Weighted Anderson clusters for the spin-(½, ½, ½, 3/2) Heisenberg chain with bond pattern J, J, J′, J′

Each cell n ∈ ℤ has spins aₙ, bₙ, cₙ and dₙ of lengths ½, ½, ½ and 3/2 (ħ = 1), and

H = Σₙ [aₙ·bₙ + bₙ·cₙ + 0.25 (cₙ·dₙ + dₙ·aₙ₊₁)].

Bound the ground-state energy per cell, e, by sharing each coupling among its copies in a finite cluster, equally and then optimally.

Gaps and percentage ranges come from the printed, rounded bounds, and the ranges are rounded outwards (lower ends down, upper ends up).

If the translates of K add up to H, then e is at least K's lowest level. All bounds are verified and rounded outwards. On the consecutive sites d₁, a₂, b₂, c₂, d₂ (written d₁…d₂), equal shares give

K = a₂·b₂ + b₂·c₂ + (1/4) (c₂·d₂ + d₁·a₂).

The sectors of K begin at −1.245 for total spin ½ (6 multiplets), −1.319 for 3/2 (8), −1.38844 for 5/2 (7), −0.786 for 7/2 (4) and 0.875 for 9/2 (1). The lowest is a root of 512λ³ + 192λ² − 616λ + 145. So e ≥ −1.3885.

On a₁…d₂, equal shares give

K = (1/2) (a₁·b₁ + a₂·b₂ + b₁·c₁ + b₂·c₂) + (1/8) (c₁·d₁ + c₂·d₂) + (1/4) d₁·a₂.

The lowest sectors of K begin at −1.266 for total spin 0 (20 multiplets), −1.386 for 1 (49), −1.432 for 2 (55) and −1.279 for 3 (42). So e ≥ −1.432.

The lowest multiplet has ⟨a₁·b₁⟩ = −0.61 and ⟨a₂·b₂⟩ = −0.36; ⟨b₁·c₁⟩ = −0.37 and ⟨b₂·c₂⟩ = −0.55; ⟨c₁·d₁⟩ = −1.03 and ⟨c₂·d₂⟩ = −0.75. To first order, moving part of a positive coupling to a copy with a higher mean raises the level, though the joint optimum need not follow this for every copy. Optimizing and rounding gives

K = 0.01 a₁·b₁ + 0.99 a₂·b₂ + 0.025 b₁·c₁ + 0.975 b₂·c₂ + 0.015 c₁·d₁ + 0.235 c₂·d₂ + 0.25 d₁·a₂.

The lowest sectors of K begin at −1.366 for total spin 1, −1.38794 for 2, −1.383 for 3 and −1.339 for 4. So e ≥ −1.3880.

Matrix-product states of bond dimension χ give e ≤ −1.360 (χ = 2), −1.3817 (χ = 4) and −1.3821 (χ = 8 to 48). For 10 of the 24 clusters tried, picked by their results, the table has the lower bound with equal shares, that level's total spin, and the bound with optimized shares. A gap is the distance to −1.3821 as a fraction of |e| ≈ 1.3821.

cluster | spins | states | equal shares | total spin | gap | optimized | gap | time
d₁…d₂ | 5 | 128 | −1.3885 | 5/2 | 0.46% | −1.3885 | 0.46% | 0.01 s
a₁…b₂ | 6 | 128 | −1.458 | 1 | 5.5% | −1.451 | 5.0% | 0.02 s
b₁…c₂ | 6 | 128 | −1.458 | 1 | 5.5% | −1.451 | 5.0% | 0.02 s
c₁…d₂ | 6 | 256 | −1.443 | 2 | 4.4% | −1.3885 | 0.46% | 0.03 s
d₁…a₃ | 6 | 256 | −1.443 | 2 | 4.4% | −1.3885 | 0.46% | 0.03 s
b₁…d₂ | 7 | 512 | −1.469 | 5/2 | 6.3% | −1.38831 | 0.45% | 0.08 s
a₁…d₂ | 8 | 1024 | −1.432 | 2 | 3.6% | −1.3880 | 0.43% | 0.1 s
d₁…d₃ | 9 | 4096 | −1.3854 | 7/2 | 0.24% | −1.3852 | 0.22% | 0.2 s
c₁…d₃ | 10 | 8192 | −1.420 | 3 | 2.7% | −1.3852 | 0.22% | 0.6 s
b₁…d₃ | 11 | 16384 | −1.434 | 7/2 | 3.8% | −1.3851 | 0.22% | 1 s

So −1.3851 ≤ e ≤ −1.3821. The lower bound comes from the row b₁…d₃, by a separate certificate that is not printed. The cluster a₁…b₂, which cuts d₀·a₁ on the left and b₂·c₂ on the right, leaves an optimized gap of 0.0689, which is 11 times the 0.0064 of c₁…d₂, which cuts b₁·c₁ on the left and d₂·a₃ on the right. On a₁…d₂ optimizing gains 0.0440. With the rest kept equal, reweighting aₙ·bₙ and bₙ·cₙ alone recovers 78% of the unrounded gain; cₙ·dₙ alone, 20% (separate gains need not add up).

On b₁…d₃, the rounded shares below, listed from left to right, prove e ≥ −1.3852. This cluster's −1.3851 in the table above uses the shares before rounding. At the optimum, some state of the lowest level gives all copies of a term one mean. The means are uncertified.

term | copies' means at equal shares | new shares | common mean at the optimum | trial state
aₙ·bₙ | −0.55, −0.55 | 0.51, 0.49 | −0.475 | −0.476
bₙ·cₙ | −0.69, −0.40, −0.39 | 0, 0.53, 0.47 | −0.476 | −0.476
cₙ·dₙ | −0.48, −0.94, −0.97 | 0, 0.14, 0.11 | −0.867 | −0.861
dₙ·aₙ₊₁ | −0.78, −0.76 | 0.12, 0.13 | −0.869 | −0.861

The classical energy is −0.875, so fluctuations deepen it by 57.9 to 58.3%. Linear spin-wave theory gives −1.3403, above [−1.3851, −1.3821].

With coupling J on cₙ·dₙ and dₙ·aₙ₊₁, the cluster a₁…d₂ has these rounded best shares. The upper bounds use χ ≤ 16.

J | equal-share bound | shares of aₙ·bₙ | bₙ·cₙ | cₙ·dₙ | e ≥ | e ≤
0.125 | −1.200 | 0, 1 | 0, 1 | 0, 0.125 | −1.1811 | −1.1782
0.375 | −1.687 | 0, 1 | 0, 1 | 0, 0.375 | −1.619 | −1.607
0.5 | −1.957 | 0, 1 | 0, 1 | 0, 0.5 | −1.867 | −1.850
0.75 | −2.526 | 0, 1 | 0.25, 0.75 | 0.25, 0.5 | −2.393 | −2.374